Ground-state energy of a 6:1 mixture of vortices with Z = 1 and 2 in 2 dimensions

Classical vortices of the species P and Q, with charges Z = 1 and 2, fill a plane in the proportions 6:1. The pair energy is −Z_i Z_j ln r. A rigid background of charge density −1 neutralizes them, so a formula unit takes the area 8. Bound E₀, the infimum of the energy per formula unit P₆Q over all periodic arrangements, with any cell.

Bounds are rounded outwards (lower ones down, upper ones up). Gaps and other differences come from the printed bounds.

Spread each charge over a disc of radius a. That can only lower the repulsions, and the smeared system's field energy is nonnegative. Undoing the self-energy and the change in the background's attraction leaves (Z²/2)(ln a − 1/4) − πZa²/4 per particle (Onsager, Lieb and Narnhofer). With one radius for all, the best area is ΣZ²/ΣZ = 10/8, so a = 0.6308 and E₀ ≥ −6.054 (bounds use the unrounded a). It's better to let each cover just the background that it neutralizes, which gives Z²(½ ln a − 3/8):
species | a | bound per particle | number
P | 0.56419 | −0.6611825 | 6
Q | 0.79788 | −1.9515828 | 1
The sum is E₀ ≥ −5.91868.

Neutral crystals can coexist as thick slabs, and their energies add. The table gives Ewald energies per particle. It has the pure crystals and the best compounds tried (overall or for this composition), whose free parameters are tuned within a range.
formula | structure type | if unmixed | change | value, at most
P | triangular | – | – | −0.6605587
Q | triangular | – | – | −1.9490876
PQ₂ | double rows (b/a = 4.14) | −1.5195780 | 0.0049 | −1.5146460
P₂Q | double rows (b/a = 2.8) | −1.0900683 | 0.0040 | −1.0860565
P₂Q | centred honeycomb | −1.0900683 | 0.0043 | −1.0857253
P₄Q | squares in squares | −0.9182645 | 0.0016 | −0.9167089
P₆Q | triangles in triangles | −0.8446343 | 0.065 | −0.7795546
The lowest combination with the right composition is 6 P + Q, with E ≤ −5.912439. This state is 0.006241 above the better smearing bound. Overlaps account (from unrounded values) for 7.6% (P–P) and 5.0% (Q–Q), and field energy for the rest.

More generally, replace each pair energy by a smooth h_ij(r) that is no larger. If the matrix of Fourier transforms ĥ_ij(k) is positive semidefinite, the sum of h over all pairs and self-pairs is a sum of squares over k, so keeping k = 0 alone gives E₀ ≥ [Σ n_i n_j ∫(h_ij − v_ij)/8 − Σ n_i h_ii(0)]/2, where n = 6, 1 and v_ij is the true pair energy. A semidefinite program takes h_ij as a Gaussian-smoothed pair energy plus a polynomial in r² times a Gaussian, and interval arithmetic verifies it. Its dual is the relaxed optimum, a set of neighbour shells (uncertified, and counted only above 0.02 neighbours) that no crystal need have. The uniform discs aren't among these functions, which is why a low degree can do worse. The table has the nearest shell of each kind of pair. Gaps are relative to ΣZ² = 10, the coupling of a formula unit.
method | P around P | Q around P | Q around Q | lower bound | gap | seconds (per Gaussian width)
one radius | – | – | – | −6.054 | 1.4% | –
own radii | – | – | – | −5.91868 | 0.062% | –
degree 3 | 5.58 at 1.09 | 1.14 at 1.37 | – | −5.9389 | 0.26% | 0.7
degree 7 | 4.72 at 1.08 | 1.13 at 1.31 | 0.65 at 1.54 | −5.91473 | 0.023% | 1.1
degree 15 | 4.53 at 1.07 | 1.24 at 1.30 | 3.6 at 2.41 | −5.913350 | 0.0091% | 1.9
degree 25 | 4.53 at 1.07 | 1.24 at 1.30 | 0.75 at 2.39 | −5.913245 | 0.0081% | 4.2
So −5.913245 ≤ E₀ ≤ −5.912439. For comparison, P has 6 P around P at 1.07; Q has 6 Q around Q at 1.52.

Do the species mix? For one species with Z = 1 at density 1, the same method proves an energy ε of at least −0.660558716 per particle. By scaling, a fully separated state, whatever its crystals, has E ≥ Σ n Z²(ε + ¼ ln Z) ≥ −5.912440, and the pure crystals above give E ≤ −5.912439. No trial state here is below −5.912440, so the bounds only show that mixing saves at most 0.000806 per formula unit.